Cluster expansion of a lattice gas on the hcp lattice: how to share the energy among clusters

The infinite hcp lattice consists of the integer points (x, y, z) with x − y ≡ 0 mod 3 for even z and x − y ≡ 1 mod 3 for odd z, with metric R² = x² + xy + y² + 2z². Each site has an occupation n = 0 or 1, and H = Σ V nᵢnⱼ + Σ W nᵢnⱼnₖ − Σ μ nᵢ, counting each pair once, with couplings labelled by symmetry class. W₁ acts on every image of the equilateral triangle (0,0,0), (1,1,0), (−1,2,0) (1 per site). W₂ acts on every image of the equilateral triangle (0,0,0), (1,1,0), (1,0,1) (6 per site).

class | R² | example | pairs per site
1 | 3 | (0,0,0) to (1,1,0), Δz = 0 | 3
1′ | 3 | (0,0,0) to (1,0,1), Δz = ±1 | 3
2 | 6 | (0,0,0) to (0,2,1) | 3

Bound the ground-state energy per site, E₀, for (V₁, V₁′, V₂, W₁, W₂, μ) = (3, 2, 2, 1, −1, 22), (4, −2, 1, 2, 2, 8) and (3, 2, −1, −1, 1, 23).

Lower bounds given as decimals are rounded down. Gaps come from the printed bounds.

With spatial averages θ = ⟨n⟩, P = ⟨nᵢnⱼ⟩ and T = ⟨nᵢnⱼnₖ⟩, the energy per site is E = 3V₁P₁ + 3V₁′P₁′ + 3V₂P₂ + W₁T₁ + 6W₂T₂ − μθ. If a cluster's energy ε averages to E over its symmetry images, then E₀ ≥ min ε. Equal shares divide each coefficient by the number of such terms in the cluster. Optimized shares, from a linear program, move weight between terms that are congruent under the lattice's symmetries. Consistent marginals also allow differences of congruent products that are not in H, which average to zero too. Every bound is checked exactly on all states. The clusters need not be nested, and a site's letter also stands for its value.

sites | cluster | terms in θ, P₁, P₁′, P₂, T₁, T₂ | states up to symmetry
6 | a (0,0,0), b (1,1,0), c (−1,2,0), d (1,0,1), e (−1,1,1), f (0,2,1) | 6, 6, 6, 3, 2, 6 | 13
8 | a (1,0,−1), b (1,−2,0), c (2,−1,0), d (0,0,0), e (3,0,0), f (1,1,0), g (−1,2,0), k (1,0,1) | 8, 9, 6, 6, 3, 6 | 60
9 | a (0,0,0), b (1,1,0), c (−1,2,0), d (1,0,1), e (−1,1,1), f (0,2,1), g (0,0,2), k (1,1,2), l (−1,2,2) | 9, 9, 12, 6, 3, 12 | 74
10 | a (0,0,0), b (1,1,0), c (−1,2,0), d (0,−1,1), e (1,0,1), f (−1,1,1), g (0,2,1), k (0,0,2), l (1,1,2), m (−1,2,2) | 10, 11, 14, 6, 3, 16 | 336
13 | a (1,0,−1), b (2,1,−1), c (0,2,−1), d (2,−1,0), e (0,0,0), f (3,0,0), g (1,1,0), k (−1,2,0), l (2,2,0), m (0,3,0), o (1,0,1), p (2,1,1), r (0,2,1) | 13, 18, 18, 12, 3, 24 | 872

The 6-site cluster can be checked by hand. The table below lists its states up to symmetry, with their sums of the terms in θ, P₁, P₁′, P₂, T₁, T₂, and their energies.
For (3, 2, 2, 1, −1, 22), equal shares for (θ, P₁, P₁′, P₂, T₁, T₂) are (−11/3, 3/2, 1, 2, 1/2, −1), which gives ε₁ ≥ −26/3.
For (4, −2, 1, 2, 2, 8), equal shares are (−4/3, 2, −1, 1, 1, 2), which gives ε₂ ≥ −11/3.
For (3, 2, −1, −1, 1, 23), equal shares are (−23/6, 3/2, 1, −1, −1/2, 1), which gives ε₃ ≥ −37/3.

abcdef | sums of its terms | 6ε₁ | 3ε₂ | 6ε₃
000000 | 0, 0, 0, 0, 0, 0 | 0 | 0 | 0
000001 | 1, 0, 0, 0, 0, 0 | −22 | −4 | −23
000011 | 2, 1, 0, 0, 0, 0 | −35 | −2 | −37
000111 | 3, 3, 0, 0, 1, 0 | −36 | 9 | −45
001001 | 2, 0, 1, 0, 0, 0 | −38 | −11 | −40
001011 | 3, 1, 2, 0, 0, 1 | −51 | −6 | −42
001100 | 2, 0, 0, 1, 0, 0 | −32 | −5 | −52
001101 | 3, 1, 1, 1, 0, 0 | −39 | −6 | −60
001111 | 4, 3, 2, 1, 1, 1 | −40 | 8 | −56
011011 | 4, 2, 3, 1, 0, 2 | −52 | 2 | −50
011110 | 4, 2, 2, 2, 0, 0 | −34 | −4 | −74
011111 | 5, 4, 4, 2, 1, 3 | −41 | 19 | −52
111111 | 6, 6, 6, 3, 2, 6 | −36 | 45 | −36

For (3, 2, 2, 1, −1, 22), take particles only where x + y + z ≡ 0 mod 2 (4-site cell, space group Pmmn). Its moments (θ, P₁, P₁′, P₂, T₁, T₂) are (1/2, 1/6, 1/3, 0, 0, 1/6), so E₀ ≤ −17/2. The table gives a lowest state of each cluster under equal shares, and its lower bounds. Gaps, in brackets, are relative to the ordering energy (a uniformly random configuration’s energy minus this one’s), −51/8 + 17/2 = 17/8. Consistent marginals gain nothing over optimized shares on these clusters. An entry “same” repeats the bound to its left.

sites | lowest state | equal | optimized
6 | 011011 | −26/3 (7.8%) | same
8 | 10110101 | −43/4 (106%) | −17/2
9 | 011001011 | −83/9 (34%) | −26/3 (7.8%)
10 | 0111001011 | −10.600 (99%) | −17/2
13 | 0110011101011 | −679/78 (9.7%) | −17/2

So E₀ = −17/2. On 8 sites equal shares pick 10110101, which, averaged over the cluster's symmetries, gives ⟨cd⟩ = 1 but ⟨bc⟩ = 0, although these are congruent.

For (4, −2, 1, 2, 2, 8), take particles only where x + y ≡ 0 mod 3 (6-site cell, space group Cmcm). Its moments are (1/3, 0, 1/9, 1/9, 0, 0), so E₀ ≤ −3. Gaps, in brackets, are relative to the ordering energy, 3. Consistent marginals gain nothing over optimized shares on these clusters.

sites | lowest state | equal | optimized
6 | 001001 | −11/3 (22%) | same
8 | 10000101 | −5 (67%) | −3
9 | 001001001 | −11/3 (22%) | same
10 | 0011001001 | −142/35 (35%) | −3
13 | 0110010100011 | −48/13 (23%) | −3

So E₀ = −3. On 8 sites equal shares pick 10000101, which gives ⟨c⟩ = 1/3 but ⟨a⟩ = 1.

For (3, 2, −1, −1, 1, 23), take vacancies only at (0,0,0), (0,2,1), with periods (0,0,2), (2,2,0), (−2,4,0) (8-site cell, D0₁₉ order). Its moments are (3/4, 1/2, 1/2, 3/4, 1/4, 1/4), so E₀ ≤ −43/4. Gaps, in brackets, are relative to the ordering energy, −63/8 + 43/4 = 23/8. Consistent marginals gain nothing over optimized shares on these clusters.

sites | lowest state | equal | optimized
6 | 011110 | −37/3 (55%) | same
8 | 11001011 | −139/8 (230%) | −43/4
9 | 011110011 | −37/3 (55%) | same
10 | 0111110011 | −12.295 (54%) | −43/4
13 | 0111100011011 | −500/39 (72%) | −43/4

So E₀ = −43/4.

The linear programs for the two largest clusters took 0.2 s on 10 sites and 0.3 s on 13 sites.